Raising a lower bound one Pauli string at a time: 12 electrons in 10 orbitals of ethenethiol with its H4–C1–C2–S dihedral at 65°

Ethenethiol (C₂H₄S, SMILES C=CS, with its heavy atoms numbered from the left), turned about its C1–C2 bond so that the dihedral H4–C1–C2–S is 65° (from 0°). Bond lengths in Å: C1–C2 1.32; C2–S 1.75; C1–H5 1.08. We keep 12 electrons in 10 delocalized RHF/def2-SVP orbitals, named by their main parts, and freeze the other 20. Filled in the mean field: 1 = σ(C1–C2) + σ(C2–S), 2 = σ(C1–C2) − σ(C2–S) + σ(C1–H5) − sp(S), 3 = σ(C1–H5) + sp(S), 4 = σ(C1–C2) − σ(C2–S) − σ(C1–H5) + sp(S) + π(C1–C2), 5 = σ(C2–S) + p(S) + π(C1–C2), 6 = p(S) − π(C1–C2). Empty: 7 = π*(C1–C2) − σ*(C2–S), 8 = π*(C1–C2) + σ*(C2–S), 9 = σ*(C1–H5), 10 = σ*(C1–C2).

We keep only the states in which each of the orbital pairs (1, 10), (3, 9), (4, 8) and (6, 7) holds one up and one down electron. Orbitals 2 and 5 stay full. Each electron is then a qubit, which is 0 in the first orbital of its pair and 1 in the second. Qubits 1, 2, 3 and 4 are the pairs' up electrons, and 5, 6, 7 and 8 their down electrons. Leaving out states can only raise the energy, so a lower bound for these qubits is not one for the whole active space. In Pauli strings, with rounded coefficients in millihartree and without its constant or any very small terms, H is defined as the average of this sum and its image under the exchange of qubits 1 ↔ 5, 2 ↔ 6, 3 ↔ 7 and 4 ↔ 8:
−29 X1 − 1476 Z1 + 60 X2 − 947 Z2 − 173 X3 − 666 Z3 − 35 X4 − 292 Z4 + 45 X1X2 − 11 X1Z2 + 4 Y1Y2 − 14 Z1X2 − 5 Z1Z2 + 43 X1X3 + 18 X1Z3 − 7 Y1Y3 + 9 Z1X3 − 63 X1X4 + 13 X1Z4 + 7 Y1Y4 + 21 Z1X4 + 3 Z1Z4 + 84 X1X5 − 19 X1Z5 + 21 Z1Z5 + 40 X1X6 − 29 X1Z6 − 27 Z1X6 + 12 Z1Z6 + 45 X1X7 + 30 X1Z7 + 9 Z1X7 − 103 X1X8 + 26 X1Z8 + 23 Z1X8 + 12 Z1Z8 − 21 X2X3 − 9 X2Z3 − 10 Y2Y3 + 7 Z2X3 − 22 Z2Z3 − 28 X2X4 − 12 X2Z4 + 2 Y2Y4 + 22 Z2X4 + 102 X2X6 + 8 X2Z6 + 17 Z2Z6 + 2 X2X7 − 6 X2Z7 + 9 Z2X7 + 5 Z2Z7 − 57 X2X8 + 27 Z2X8 + 5 Z2Z8 + 10 X3X4 + 37 X3Z4 + 4 Y3Y4 − 20 Z3X4 + 9 Z3Z4 + 64 X3X7 + 57 X3Z7 + 25 Z3Z7 − 33 X3X8 + 44 X3Z8 − 17 Z3X8 + 22 Z3Z8 + 72 X4X8 − 23 X4Z8 + 19 Z4Z8

E₀ is the lowest eigenvalue of this H. Its energy is linear in the moments, the expectation values of Pauli strings. As H is real, we can take the state to be real, so that strings with an odd number of Y's have moment zero. We also average the state over the exchange, so that a string and its image have the same moment. Minimizing ⟨H⟩ over all values of the moments that meet a chosen set of necessary conditions is a semidefinite program, and gives a lower bound (the moment or sum-of-squares hierarchy, or bootstrap).

The conditions that we impose are:
- Box bounds: every moment is within ±1.
- The square O†O has ⟨O†O⟩ ≥ 0 for every real combination O of the operators in a chosen basis, so that their moment matrix ⟨A†B⟩ is positive semidefinite. The basis can hold 1 and any string on one or two qubits, times i if it has an odd number of Y's. Products follow from X² = Y² = Z² = 1, XY = iZ, YZ = iX and ZX = iY. A moment enters the program when it first appears in H or in a condition, so a larger basis can bring new unknowns. So we test a candidate on the known part of its matrix, leaving out the operators whose products with it are new moments.

This H is small enough to diagonalize, so we do that first. To make a trial state, we take the main kets of the exact lowest state, and optimize and round their amplitudes. This trial state, which we don't normalize, gives an upper bound. Its kets give the qubits in order, with Z = 1 on 0 and Z = −1 on 1.
ψ = 500|00000000⟩ − 72|00010001⟩ − 26|01000100⟩ − 24|00100010⟩ − 14|10001000⟩ + 13|00011000⟩ + 13|10000001⟩ + 11|00010100⟩ + 11|00010010⟩ + 11|01000001⟩ + 11|00100001⟩ + 9|00010000⟩ + 9|00000001⟩ + 6|10010000⟩ − 6|00110000⟩ + 6|00001001⟩ − 6|00000011⟩ − 5|10100000⟩ − 5|00101000⟩ − 5|10000010⟩ − 5|00001010⟩ − 5|00110001⟩ − 5|00010011⟩ + 4|01010101⟩ − 3|11000000⟩ − 3|01001000⟩ − 3|10000100⟩ − 3|00001100⟩ + 3|10011001⟩ + 3|00110011⟩ + 2|01100000⟩ + 2|00000110⟩
Its energy is U ≈ −3286.308, and its correlation energy, counted from its first ket, is 28. By the gap we mean U minus the lower bound, and by a gain or loss a rise or fall of the lower bound. We also use E₀ to judge our progress and decide when to stop.

We start with these operators in the basis:
Basis: 1, Z1, X2, Z2, X3, Z3, X4, Z4, Z5, X6, Z6, X7, Z7, X8, Z8, X1X2, X1X3, X1X4, X1X5, X1X6, X1X7, X1X8, X2X5, X2X6, X2X8, X3Z4, X3X5, X3X7, X3Z7, Z3X7, X3X8, X3Z8, X4X5, X4X6, X4X7, Z4X7, X4X8, X5X6, X5X7, X5X8, X7Z8
The bound is then −3448.6.

At each step we look for single operators or small groups that would rule out the current minimizer, and shortlist them, mainly by cheap estimates that use ψ. We try each candidate by solving again, and keep the one that raises the bound most per operator. Those that we show or work through are picked afterwards: the winner, and a sample that favours large gains and violations. Choices are made before rounding, and ties or very near ties are broken arbitrarily. Gains, losses and computed bounds follow from the rounded gaps, so a very small gain or loss shows as zero. Moments, matrix entries, weights and other diagnostics are each rounded from unrounded values, so they can disagree in the last digits, or show as zero when small. Numbers are computed in floating point unless they are called proved. Proved bounds are rounded outwards, and the windows between them come from the printed numbers, as do percentages. By the minimizer we mean the optimal moments, taken near their analytic centre if they aren't unique.

In tables, O combines the new operators, and perhaps some already in the basis, so that its square has a negative average at the minimizer.

Steps 1 and 2, showing only what we keep:
step | gap | add | O | ⟨O†O⟩ | in ψ | gain
1 | 162.3 | X1 | X1 + Z8 − 0.6 Z2 − 0.6 Z5 | −2.8 | 1.1 | 88.7
2 | 73.6 | iZ1Y2 | iZ1Y2 + 0.7 X1 + 0.7 X2 | −0.82 | 0.60 | 24.5

The dual solution is a certificate: it writes ⟨H⟩ as the bound plus nonnegative terms, such as weighted squares. A term's slack is its value in ψ, so the slacks add up to the gap and show where the bound, or ψ, falls short. In a tight certificate, an operator's square can therefore have a large weight only if the operator nearly annihilates ψ. A certificate's split into squares isn't unique, so squares that we quote in different places can come from different splits.

Step 3. The gap is 49.1. We try 29 candidates, and show 8.
Terms with most slack, taking at most one from each block: 10(1 − ⟨Y2Y3⟩) has 10; 7.0(1 − ⟨Y1Y3⟩) has 7; 7.0(1 + ⟨Y1Y4⟩) has 7.
The off-diagonal moments that lower the minimizer's energy most, relative to ψ, are ⟨Y2Y3⟩ = 1 (−0.01 in ψ; coefficient −10 in ⟨H⟩, counting every term with this moment), ⟨Y1Y3⟩ = 1 (0.02 in ψ; coefficient −7 in ⟨H⟩), ⟨Y1Y4⟩ = −1 (−0.03 in ψ; coefficient 7 in ⟨H⟩) and ⟨X1Z8⟩ = −0.23 (0.00 in ψ; coefficient 26 in ⟨H⟩).
add | O | ⟨O†O⟩ | in ψ | gain
iX1Y3 | Z1 + iX1Y3 − 0.6 Z5 + 0.6 X1X3 | −1.7 | 0.30 | 9.3
Y1Y3 | Z1 + Y1Y3 − 1.4 | −1.6 | 1.1 | 12.3
iZ1Y3 | iZ1Y3 − 0.6 X1 + 0.6 X3 − 0.6 iZ1Y2 | −1.5 | 0.90 | 19.7
iY1X4 | Z4 − iY1X4 − 0.6 Z8 − 0.6 X1X4 | −1.6 | 0.29 | 9.6
iY2X3 | Z3 − 0.7 Z2 + 0.7 iY2X3 | −0.93 | 0.60 | 10.7
Z3X4 | X3Z4 + Z3X4 − 0.7 X4 − 0.6 X3Z7 | −1.8 | 0.32 | 5.5
Y5Y6, Y5Y7, Y5Y8 | Y5Y6 − 0.8 Y5Y7 + 0.8 Y5Y8 + 1 | −1.9 | 3.2 | 36.6
iX6Y8, iY6X8 | Z6 − Z8 − iX6Y8 + iY6X8 | −3.4 | 0.13 | 2.9
We keep iZ1Y3. To see why iZ1Y3 and X3 go together, note that iZ1Y3|00000000⟩ = −X3|00000000⟩. So this ket of ψ is annihilated by iZ1Y3 + X3. Its square averages to 0.019 in ψ, against 1.0 for iZ1Y3 alone. The new certificate has iZ1Y3 in the square of Z7 − 0.94 X3 − 0.93 iZ1Y3 + 0.54 Z8 + …, with weight 25.

Step 4. The gap is 29.44. We try 29 candidates, and show 8.
Terms with most slack: 7.0(1 + ⟨Y1Y4⟩) has 7; the square of Z6 + 0.98 Z5 − 0.64 Z8 − 1.05 + … with weight 40 has 6.
Off the diagonal, the energy is lowered most by ⟨Y1Y4⟩ = −1 (−0.03 in ψ; coefficient 7 in ⟨H⟩), ⟨X1Z8⟩ = −0.23 (0.00 in ψ; coefficient 26 in ⟨H⟩), ⟨X4X8⟩ = −0.34 (−0.28 in ψ; coefficient 72 in ⟨H⟩) and ⟨Y3Y4⟩ = −1 (0.01 in ψ; coefficient 4 in ⟨H⟩).
The minimizer has ⟨Y3Y4⟩ = −1 (0.01 in ψ; coefficient 4 in ⟨H⟩) and ⟨Z3⟩ = 0.99. For O = Z3X4 − 0.7 X4 + 0.7 X3Z4,
⟨O†O⟩ = 1.98 − 1.4⟨Z3⟩ + 1.4⟨Y3Y4⟩ = 1.98 − 1.39 − 1.40 = −0.81, against 0.61 in ψ.
Adding Z3X4 would bring in 18 new moments, and constrain ⟨Y3Y4⟩, whose box-bound term has slack 4.1. It gains 4.65.
Other candidates:
add | O | ⟨O†O⟩ | in ψ | gain
Y1Y2 | X1X2 + Y1Y2 + 0.4 X1X6 + 0.3 X2X5 − 0.2 X2X8 − 0.1 X1X3 | −0.045 | 0.18 | 0.81
iY1X4 | Z4 − iY1X4 − 0.6 Z7 − 0.6 X1X4 | −1.6 | 0.33 | 9.97
iZ1Y4 | iZ1Y4 + 0.6 X1 + 0.6 iZ1Y2 + 0.6 iZ1Y3 | −1.6 | 2.1 | 15.07
Z1Z4 | Z1Z4 − 0.7 Z4 − 0.7 X1X4 | −0.81 | 0.54 | 8.11
iZ2Y4 | X2 + 0.7 iZ1Y2 + 0.7 iZ2Y4 | −0.79 | 0.58 | 4.90
Y3Y4 | Z3 − Y3Y4 − 1.4 | −1.6 | 1.2 | 3.88
iY7X8 | Z8 − 0.8 iY7X8 − 0.7 Z7 | −0.91 | 0.79 | 4.44
We keep iZ1Y4. Note that iZ1Y4|00000000⟩ = −X4|00000000⟩. So this ket of ψ is annihilated by iZ1Y4 + X4. Its square averages to 0.10 in ψ, against 1.0 for iZ1Y4 alone. The new certificate has iZ1Y4 in the square of X4 + 0.91 iZ1Y4 − 0.43 Z8 + 0.15 X1 + …, with weight 26, and its cross terms with iZ1Y4 supply all of the coefficient 7 of ⟨Y1Y4⟩ in ⟨H⟩.

If a square averages to −v at the minimizer, forcing it up to zero should raise the bound by about kv²/2, where k is its stiffness. A new operator often gains more than that, since it allows other squares too. One extra solve gives the stiffness of every square: 1/k = gᵀ(∇²Φ)⁻¹g, where g is the gradient of that average with respect to the independent moments, and Φ = −μ Σ log det is the interior-point solver's barrier, summed over the blocks and scalar inequalities, at the central path's point with μ = gap/200. These estimates can be a poor guide, so we leave them out at steps where box bounds account for much of the gap.

Step 5. The gap is 14.37. We try 30 candidates, and show 13.
(a) The minimizer has ⟨X1Z8⟩ = −0.21 (0.00 in ψ; coefficient 26 in ⟨H⟩), ⟨Z1⟩ = 0.99, ⟨X1Z2⟩ = 0.04 and ⟨Z2Z8⟩ = 0.92. For O = X1 + 0.9 iY1 + 0.8 Z8 − 0.7 Z2,
⟨O†O⟩ = 2.94 − 1.8⟨Z1⟩ + 1.6⟨X1Z8⟩ − 1.4⟨X1Z2⟩ − 1.12⟨Z2Z8⟩ = 2.94 − 1.78 − 0.34 − 0.06 − 1.03 = −0.27, against 0.080 in ψ.
Adding iY1 would give the enlarged matrix the lowest eigenvalue −0.21, whose eigenvector's square has stiffness 65, which suggests a gain of 1.4. It gains 7.52.
(b) The minimizer has ⟨X2X3X6X8⟩ = −0.52 (0.00 in ψ; coefficient 0 in ⟨H⟩) and ⟨Z2⟩ = 0.99. For O = X2X6 + 0.9 iY2X6 + 0.5 X4X7,
⟨O†O⟩ = 2.06 − 1.8⟨Z2⟩ + ⟨X2X3X6X8⟩ = 2.06 − 1.78 − 0.52 = −0.24, against 0.27 in ψ.
Adding iY2X6 would bring in 4 new moments, and give eigenvalue −0.41 and stiffness 1.6, so we expect 0.13. It gains 0.65.
Gains from other candidates: iY5 and X5Z8 → 2.71; iY1Z2 → 6.40; iY1Z3 → 6.52; X1Z4 → 3.55; iY1X4 → 3.99; iY1Z6 → 6.22; iY1Z7 → 6.56; iY1Z8 → 6.13; iY2X5 → 1.78; iX2Y6 → 0.66; X2X7 and iY2X7 → 0.46.
We keep iY1. Note that iY1|00000000⟩ = −X1|00000000⟩. So this ket of ψ is annihilated by iY1 + X1. Its square averages to 0.007 in ψ, against 1.0 for iY1 alone. The new certificate has iY1 in the square of X1 + iY1 − 0.7 Z1 + 0.49 + …, with weight 67.

Step 6. The gap is 6.85. We try 30 candidates, and show 10.
(a) The minimizer has ⟨X1X2X5X6⟩ = −0.65 (0.00 in ψ; coefficient 0 in ⟨H⟩) and ⟨Z2⟩ = 0.99. For O = X2X5 + 0.8 iY2X5 + 0.5 X1X6,
⟨O†O⟩ = 1.89 − 1.6⟨Z2⟩ + ⟨X1X2X5X6⟩ = 1.89 − 1.58 − 0.65 = −0.34, against 0.30 in ψ.
Adding iY2X5 would bring in the new moments ⟨Y1Y6⟩, ⟨Z1Y2Y3X5⟩ and ⟨Z1Y2Y4X5⟩, and give eigenvalue −0.34 and stiffness 3.4, so we expect 0.20. It gains 2.25.
(b) The minimizer has ⟨Z1Z4X8⟩ = −0.03 (0.04 in ψ; coefficient 0 in ⟨H⟩), ⟨X4Z8⟩ = 0.09 (0.04 in ψ; coefficient −23 in ⟨H⟩), ⟨Z1Z2X8⟩ = 0.058 (0.030 in ψ; coefficient 0 in ⟨H⟩), ⟨Z1⟩ = 0.993, ⟨Z2Z4⟩ = 0.94 and ⟨Z2X8⟩ = 0.03. For O = X8 − Z1X8 + 0.7 Z2 − 0.7 Z4,
⟨O†O⟩ = 2.98 − 2⟨Z1⟩ + 1.4⟨Z2X8⟩ − 1.4⟨X4Z8⟩ − 1.4⟨Z1Z2X8⟩ + 1.4⟨Z1Z4X8⟩ − 0.98⟨Z2Z4⟩ = 2.980 (diagonal) − 3.114 (cross terms) = −0.134, against 0.058 in ψ.
Adding Z1X8 would bring in 18 new moments, and give eigenvalue −0.090 and stiffness 180, so we expect 0.73. It gains 0.97.
Gains from other candidates: iX1Y6 → 2.24; iY1X6 → 0.40; Y2Y4 → 1.26; iX2Y6 → 1.01; iY2X6 → 1.01; X4Z8 → 0.86; X5Z8 → 0.98; Z5Z8 → 1.42.
We keep iY2X5. Note that iY2X5|00000000⟩ = −X2X5|00000000⟩. So this ket of ψ is annihilated by iY2X5 + X2X5. Its square averages to 0.013 in ψ, against 1.0 for iY2X5 alone. The new certificate has iY2X5 in the square of X2X5 + 0.99 iY2X5 + 0.11 X5X6 + 0.012 Z2 + …, with weight 347, and its cross terms with iY2X5 supply 7.9 of the coefficient 40 of ⟨X1X6⟩ in ⟨H⟩.

Step 7. The gap is 4.60. We try 30 candidates, and show 12.
Terms with most slack: the square of X1 + 0.99 iY1 + 0.45 Z3 − 0.97 + … with weight 34 has 1.2.
(a) The minimizer has ⟨X1X4X5X8⟩ = −0.44 (0.02 in ψ; coefficient 0 in ⟨H⟩), ⟨Z4⟩ = 0.95, ⟨X1Z2X5⟩ = −0.07 and ⟨Z2X4X8⟩ = −0.35. For O = X4X8 + 0.9 iX4Y8 + 0.4 X1X5 + 0.3 Z2,
⟨O†O⟩ = 2.06 − 1.8⟨Z4⟩ + 0.8⟨X1X4X5X8⟩ + 0.6⟨Z2X4X8⟩ + 0.24⟨X1Z2X5⟩ = 2.06 − 1.71 − 0.35 − 0.21 − 0.02 = −0.23, against 0.18 in ψ.
Adding iX4Y8 would bring in 7 new moments, and give eigenvalue −0.26 and stiffness 5.0, so we expect 0.17. It gains 1.88.
(b) The minimizer has ⟨Z4⟩ = 0.946. For O = X4X8 + 0.9 iY4X8 + 0.4 X1X5,
⟨O†O⟩ = 1.97 − 1.8⟨Z4⟩ + 0.8⟨X1X4X5X8⟩ = 1.970 − 1.703 − 0.352 = −0.085, against 0.27 in ψ.
Adding iY4X8 would bring in 6 new moments, and give eigenvalue −0.26 and stiffness 5.0, so we expect 0.17. It gains 1.80.
Gains from other candidates: iY1X4 → 0.96; Z1X8 → 0.97; iX2Y6 → 0.24; iY2X6 → 0.24; Z4X5 and iZ4Y5 → 1.15; Z4X8 → 1.53; iX5Y6 → 0.18; X5Z8 and iY5Z8 → 1.38; Z5X8 → 0.63; Z5Z8 → 1.39.
We keep iX4Y8. Note that iX4Y8|00000000⟩ = −X4X8|00000000⟩. So this ket of ψ is annihilated by iX4Y8 + X4X8. Its square averages to 0.090 in ψ, against 1.0 for iX4Y8 alone. The new certificate has iX4Y8 in the square of iX4Y8 + 0.91 X4X8 + 0.56 Z7 + 0.46 Z8 + …, with weight 47, and its cross terms with iX4Y8 supply 43 of the coefficient 72 of ⟨X4X8⟩ in ⟨H⟩.

Step 8. The gap is 2.720. We try 32 candidates, and show 10.
Terms with most slack: the square of Z1 − 0.51 iY1 − 0.5 X1 − 0.99 + … with weight 91 has 0.6.
Off the diagonal, the energy is lowered most by ⟨X1X8⟩ = 0.054 (0.046 in ψ; coefficient −103 in ⟨H⟩), ⟨X2X6⟩ = −0.111 (−0.103 in ψ; coefficient 102 in ⟨H⟩) and ⟨X1X5⟩ = −0.064 (−0.054 in ψ; coefficient 84 in ⟨H⟩).
add | lowest eigenvector of the enlarged matrix | eigenvalue −v | eigenvector's square in ψ | k | kv²/2 | gain
X5 | 0.5 X1 + 0.4 iY1 − 0.4 X4 + 0.08 X5 + … | −0.0059 | 0.020 | 3200 | 0.056 | 0.612
X5, X5Z7 | 0.5 X4 − 0.5 X5Z7 + 0.5 iZ1Y4 + 0.4 X5 + … | −0.015 | 0.0093 | 590 | 0.066 | 0.705
X5, X5Z8 | 0.6 X1 + 0.6 iY1 + 0.3 X5Z8 − 0.3 X4 + … | −0.013 | 0.016 | 720 | 0.061 | 0.762
iX2Y6 | 0.7 X2X6 + 0.5 iX2Y6 + 0.2 X4X7 + 0.2 X3X8 + … | −0.30 | 0.21 | 1.2 | 0.054 | 0.229
iY2X6 | 0.7 X2X6 + 0.5 iY2X6 + 0.2 X3X8 + 0.2 X4X7 + … | −0.30 | 0.21 | 1.2 | 0.054 | 0.227
X2X7, iX2Y7 | 0.6 X2X7 + 0.4 iX2Y7 + 0.3 X3X8 + 0.3 X4X6 + … | −0.47 | 0.40 | 0.52 | 0.057 | 0.142
iY3X8 | 0.7 X3X8 + 0.5 iY3X8 + 0.3 X4X6 + 0.3 X2X6 + … | −0.28 | 0.30 | 1.0 | 0.039 | 0.270
Z4X5 | 0.5 X1 + 0.5 iY1 − 0.4 X4 + 0.1 Z4X5 + … | −0.0090 | 0.013 | 4100 | 0.17 | 0.341
Z4X8 | 0.5 Z4X8 − 0.5 X8 − 0.2 X2 − 0.2 X7 + … | −0.041 | 0.045 | 73 | 0.061 | 0.320
X5Z8 | 0.6 X1 + 0.6 iY1 − 0.3 X4 + 0.1 X5Z8 + … | −0.0084 | 0.011 | 4800 | 0.17 | 0.366
We keep X5.

Step 9. The gap is 2.108. We try 30 candidates, and show 9.
add | eigenvector | −v | in ψ | k | kv²/2 | gain
Z1X3 | 0.6 Z1X3 + 0.4 iZ1Y3 − 0.4 X4 − 0.4 iZ1Y4 + … | −0.018 | 0.0066 | 550 | 0.089 | 0.224
X2X7, iX2Y7 | 0.6 X2X7 + 0.5 iX2Y7 + 0.3 X3X8 + 0.3 X4X6 + … | −0.42 | 0.36 | 0.47 | 0.041 | 0.118
X2X7, iY2X7 | 0.6 X2X7 + 0.5 iY2X7 + 0.3 X3X8 + 0.3 X4X6 + … | −0.41 | 0.37 | 0.49 | 0.041 | 0.132
iY3Z7 | 0.7 iY3Z7 + 0.5 X3Z7 + 0.4 X3 + 0.3 iZ1Y3 + … | −0.0069 | 0.0085 | 2700 | 0.064 | 0.294
iY3X8 | 0.7 X3X8 + 0.5 iY3X8 + 0.3 X4X6 − 0.2 X1X5 + … | −0.28 | 0.33 | 0.56 | 0.022 | 0.238
iX4Y7 | 0.7 X4X7 + 0.5 iX4Y7 + 0.3 X2X8 − 0.2 X1X5 + … | −0.28 | 0.33 | 0.55 | 0.022 | 0.203
Z5Z8 | 0.7 Z5Z8 + 0.4 X2 + 0.4 iZ1Y2 − 0.3 Z8 + … | −0.027 | 0.0052 | 74 | 0.027 | 0.274
iY6Z7 | 0.5 X6 + 0.5 iY6Z7 − 0.4 Z6 + 0.4 Z2 + … | −0.0070 | 0.0066 | 3200 | 0.078 | 0.097
Y7Y8 | 0.6 Z7 + 0.2 Z8 + 0.05 Y7Y8 − 0.8 + … | −0.0025 | 0.0021 | 36000 | 0.11 | 0.285
We keep iY3Z7.

Step 10. The gap is 1.814. We try 30 candidates, and show 10.
Terms with most slack: the square of iY1 + X1 − 0.63 X4 + 0.88 + … with weight 44 has 0.43.
Off the diagonal, the energy is lowered most by ⟨X1X8⟩ = 0.053 (0.046 in ψ; coefficient −103 in ⟨H⟩), ⟨X2X6⟩ = −0.109 (−0.103 in ψ; coefficient 102 in ⟨H⟩), ⟨X3X7⟩ = −0.103 (−0.095 in ψ; coefficient 64 in ⟨H⟩) and ⟨X3Z7⟩ = −0.004 (0.003 in ψ; coefficient 57 in ⟨H⟩).
add | eigenvector | −v | in ψ | k | kv²/2 | gain
iY2 | 0.7 X2 + 0.6 iY2 + 0.2 Z8 + 0.1 X3 + … | −0.0076 | 0.014 | 2000 | 0.058 | 0.311
iY6 | 0.7 X6 + 0.6 iY6 + 0.2 Z4 + 0.1 X7 + … | −0.0076 | 0.013 | 1900 | 0.055 | 0.292
iY2Z3 | 0.6 X2 + 0.4 iY2Z3 − 0.3 Z2 + 0.3 Z6 + … | −0.0065 | 0.0057 | 5300 | 0.11 | 0.134
iX2Y6 | 0.7 X2X6 + 0.5 iX2Y6 + 0.2 X3X5 + 0.2 X1X7 + … | −0.32 | 0.24 | 1.0 | 0.051 | 0.138
iY2X6 | 0.7 X2X6 + 0.5 iY2X6 + 0.2 X1X7 + 0.2 X3X5 + … | −0.32 | 0.24 | 1.0 | 0.051 | 0.138
iX4Y7 | 0.7 X4X7 + 0.6 iX4Y7 + 0.3 X2X8 + 0.2 X2X6 + … | −0.24 | 0.25 | 0.93 | 0.027 | 0.177
X4Z8 | 0.5 X4 − 0.5 X4Z8 − 0.4 X2 − 0.3 iZ1Y2 + … | −0.029 | 0.011 | 260 | 0.11 | 0.185
Z4X8 | 0.5 Z4X8 − 0.5 X8 − 0.3 X2 − 0.3 iZ1Y2 + … | −0.029 | 0.015 | 190 | 0.080 | 0.208
Z6X7 | 0.6 Z6X7 + 0.4 X1 + 0.4 iY1 − 0.3 X3 + … | −0.027 | 0.0080 | 120 | 0.044 | 0.051
iX6Y8, Y6Y8 | 0.5 iX6Y8 − 0.5 Y6Y8 + 0.5 X4X8 + 0.4 iX4Y8 + … | −0.020 | 0.0048 | 270 | 0.054 | 0.128
We keep iY2. The new certificate has iY2 in the square of iY2 + 0.99 X2 − 0.18 Z2 + 0.21 + …, with weight 365.

Step 11. The gap is 1.503. We try 29 candidates, and show 10.
(a) The minimizer has ⟨X2X3X6X7⟩ = 0.86 (0.00 in ψ; coefficient 0 in ⟨H⟩) and ⟨Z3⟩ = 0.99. For O = X3X7 + 0.8 iY3X7 − 0.7 X2X6,
⟨O†O⟩ = 2.13 − 1.6⟨Z3⟩ − 1.4⟨X2X3X6X7⟩ = 2.13 − 1.58 − 1.20 = −0.65, against 0.53 in ψ.
Adding iY3X7 would bring in 5 new moments, and give eigenvalue −0.36 and stiffness 1.3, so we expect 0.084. It gains 0.234.
(b) The minimizer has ⟨Z2⟩ = 0.99. For O = X2X6 + 0.8 iX2Y6 − 0.7 X3X7,
⟨O†O⟩ = 2.13 − 1.6⟨Z2⟩ − 1.4⟨X2X3X6X7⟩ = 2.13 − 1.58 − 1.20 = −0.65, against 0.53 in ψ.
Adding iX2Y6 would bring in 7 new moments, and give eigenvalue −0.39 and stiffness 1.6, so we expect 0.12. It gains 0.137.
Gains from other candidates: X2X4 and iY2X4 → 0.164; iY2X6 → 0.140; X2X7, iY2X7 and X3X6 → 0.165; iZ3Y4 → 0.229; X3Z6 → 0.094; iX3Y7 → 0.227; iX4Y7 → 0.201; X4Z8 → 0.202.
We keep iY3X7.

Step 12. The gap is 1.269. We try 30 candidates, and show 6.
Terms with most slack: the square of X2 + 0.97 iY2 + 0.89 X1 + 0.87 iY1 + … with weight 158 has 0.28.
Off the diagonal, the energy is lowered most by ⟨X1X8⟩ = 0.051 (0.046 in ψ; coefficient −103 in ⟨H⟩), ⟨X3Z7⟩ = −0.004 (0.003 in ψ; coefficient 57 in ⟨H⟩), ⟨X3Z8⟩ = −0.012 (−0.004 in ψ; coefficient 44 in ⟨H⟩) and ⟨X2X4⟩ = 0.003 (−0.009 in ψ; coefficient −28 in ⟨H⟩).
add | eigenvector | −v | in ψ | k | kv²/2 | gain
iZ2Y3 | 0.5 X3 − 0.5 X2 + 0.4 iZ2Y3 − 0.3 iY2 + … | −0.0048 | 0.0041 | 16000 | 0.18 | 0.133
iZ3Y4 | 0.5 iZ3Y4 + 0.4 X4 − 0.4 X7Z8 − 0.4 X3Z4 + … | −0.014 | 0.035 | 81 | 0.008 | 0.214
iY3X8 | 0.7 X3X8 + 0.5 iY3X8 + 0.3 X4X6 + 0.3 X2X6 + … | −0.26 | 0.25 | 1.0 | 0.034 | 0.204
iX4Y7 | 0.7 X4X7 + 0.5 iX4Y7 + 0.3 X2X8 + 0.3 X2X6 + … | −0.26 | 0.25 | 1.0 | 0.034 | 0.200
iY4X7 | 0.7 X4X7 + 0.5 iY4X7 + 0.3 X2X8 + 0.3 X2X6 + … | −0.24 | 0.29 | 1.0 | 0.029 | 0.159
X4Z8 | 0.5 X4 − 0.5 X4Z8 − 0.5 X2 − 0.3 iY2 + … | −0.033 | 0.0091 | 240 | 0.13 | 0.182
We keep iZ3Y4.

Step 13. The gap is 1.055. We try 29 candidates, and show 10.
(a) The minimizer has ⟨X1X2X3X8⟩ = −0.33 (0.00 in ψ; coefficient 0 in ⟨H⟩) and ⟨Z3⟩ = 0.993. For O = X4X7 + 0.9 iX4Y7 + 0.3 X5X6,
⟨O†O⟩ = 1.9 − 1.8⟨Z3⟩ + 0.6⟨X1X2X3X8⟩ = 1.900 − 1.787 − 0.198 = −0.085, against 0.11 in ψ.
Adding iX4Y7 would bring in 7 new moments, and give eigenvalue −0.17 and stiffness 0.62, so we expect 0.009. It gains 0.086.
(b) The minimizer has ⟨Z1Y2Y3⟩ = −0.0116 (−0.007 in ψ; coefficient 0 in ⟨H⟩), ⟨Y2Y3⟩ = −0.0026 (−0.007 in ψ; coefficient −10 in ⟨H⟩) and ⟨Z1⟩ = 0.9958. For O = iY2 − iY3 − iZ1Y2 + iZ1Y3,
⟨O†O⟩ = 4 − 4⟨Y2Y3⟩ − 4⟨Z1⟩ + 4⟨Z1Y2Y3⟩ = 4.0000 + 0.0104 − 3.9832 − 0.0464 = −0.0192, against 0.014 in ψ.
Adding iY3 would bring in the new moments ⟨X1Y6Y7⟩, ⟨Z1Y3Y4⟩ and ⟨Y3X4Y8⟩, and give eigenvalue −0.0070 and stiffness 6700, so we expect 0.16. It gains 0.213.
Gains from other candidates: iX1Y8 → 0.136; iX2Y3 and iY2X3 → 0.114; iY2Z3 → 0.083; iY3X8 → 0.114; X4Z8 → 0.107; iX6Y7 and Y6Y7 → 0.064; iY6Z7 → 0.038; iY7X8 → 0.097.
We keep iY3.

Step 14. The gap is 0.842. We try 30 candidates, and show 8.
(a) The minimizer has ⟨X2X3X6X8⟩ = −0.43 (0.00 in ψ; coefficient 0 in ⟨H⟩) and ⟨Z3⟩ = 0.99. For O = X4X7 + 0.9 iX4Y7 + 0.4 X2X6,
⟨O†O⟩ = 1.97 − 1.8⟨Z3⟩ + 0.8⟨X2X3X6X8⟩ = 1.970 − 1.782 − 0.344 = −0.156, against 0.18 in ψ.
Adding iX4Y7 would bring in 7 new moments, and give eigenvalue −0.24 and stiffness 0.33, so we expect 0.010. It gains 0.038.
(b) The minimizer has ⟨Y2Y4⟩ = −0.0289 (−0.009 in ψ; coefficient 2 in ⟨H⟩), ⟨Z1⟩ = 0.9959 and ⟨Z1Y2Y4⟩ = −0.0231. For O = iY2 + iY4 − iZ1Y2 − iZ1Y4,
⟨O†O⟩ = 4 + 4⟨Y2Y4⟩ − 4⟨Z1⟩ − 4⟨Z1Y2Y4⟩ = 4.0000 − 0.1156 − 3.9836 + 0.0924 = −0.0068, against 0.014 in ψ.
Adding iY4 would bring in the new moment ⟨X1Y6Y8⟩, and give eigenvalue −0.0080 and stiffness 790, so we expect 0.025. It gains 0.142.
Gains from other candidates: iX1Y3 → 0.037; iY2Z3 → 0.053; iX2Y6 → 0.049; iY3X8 → 0.058; Y4Y8 → 0.057; iX5Y7 → 0.033.
We keep iY4.

Step 15. The gap is 0.700. We try 30 candidates, and show 6.
Terms with most slack: the square of X2 + 0.99 X1 + 0.98 iY2 + 0.97 iY1 + … with weight 201 has 0.20.
Off the diagonal, the energy is lowered most by ⟨X3Z7⟩ = −0.004 (0.003 in ψ; coefficient 57 in ⟨H⟩), ⟨X2X4⟩ = 0.002 (−0.009 in ψ; coefficient −28 in ⟨H⟩), ⟨X3Z8⟩ = −0.011 (−0.004 in ψ; coefficient 44 in ⟨H⟩) and ⟨X2X6⟩ = −0.1056 (−0.1029 in ψ; coefficient 102 in ⟨H⟩).
add | eigenvector | −v | in ψ | k | kv²/2 | gain
Z2Z3 | 0.6 Z2Z3 + 0.2 Z3 − 0.1 X3Z4 − 0.8 + … | −0.0035 | 0.0014 | 5300 | 0.032 | 0.037
iX2Y4 | 0.7 X4X8 + 0.6 iX4Y8 − 0.3 Z2 + 0.06 iX2Y4 + … | −0.0037 | 0.0033 | 6200 | 0.042 | 0.084
iY2X8 | 0.6 X2X8 + 0.6 iY2X8 − 0.3 Z4X7 + 0.2 X1X3 + … | −0.12 | 0.085 | 1.3 | 0.009 | 0.072
iX4Y6 | 0.6 X4X6 + 0.6 iX4Y6 − 0.3 X3Z8 + 0.2 X5X7 + … | −0.12 | 0.087 | 1.2 | 0.009 | 0.051
X4Z8 | 0.6 X2 + 0.6 X4Z8 + 0.3 iY2 + 0.3 iY4 + … | −0.027 | 0.0038 | 120 | 0.044 | 0.050
iY6X8 | 0.6 Z6 + 0.4 Z4 − 0.3 Z5 − 0.024 iY6X8 + … | −0.00050 | 0.00071 | 250000 | 0.031 | 0.045
We keep iX2Y4.

With 15 operators added, the bound is −3286.924 and the gap is 0.616. We stop here to keep the program small.

To see which of the first 14 choices still matter, we take each out of the final basis in turn:
operators | gain when added | loss if removed now
X1 | 88.7 | 2.60
iZ1Y2 | 24.5 | 0.001
iZ1Y3 | 19.7 | 0.007
iZ1Y4 | 15.07 | 0.024
iY1 | 7.52 | 2.217
iY2X5 | 2.25 | 0.078
iX4Y8 | 1.88 | 0.184
X5 | 0.612 | 0.548
iY3Z7 | 0.294 | 0.006
iY2 | 0.311 | 0.264
iY3X7 | 0.234 | 0.135
iZ3Y4 | 0.214 | 0.005
iY3 | 0.213 | 0.192
iY4 | 0.142 | 0.131

The sum-of-squares certificate for the conditions that we chose, rounded to rational numbers and verified in exact arithmetic, proves E₀ ≥ −3286.924. These are some of its main squares:
weight | operator | slack
550 | X1 + 0.99 iY1 − 0.12 Z1 + 0.12 + … | 0.13
331 | X2 + 0.99 iY2 − 0.15 Z2 + 0.19 + … | 0.12
248 | iY3 + 0.99 X3 + 0.09 Z3X7 − 0.08 + … | 0.07
112 | Z1 − 0.12 Z4 + 0.09 Z5 − 0.94 + … | 0.04
85 | Z2 + 0.13 Z8 + 0.13 Z6 − 1.24 + … | 0.04
45 | iY4 + 0.84 X4 − 0.3 Z4 + 0.3 + … | 0.07

With the trial state, we have proved −3286.924 ≤ E₀ ≤ −3286.308, a window of 0.616, or 2.2% of ψ's correlation energy. Our earlier diagonalization gave E₀ ≈ −3286.647, so the lower bound is off by 0.277 and the upper by 0.339.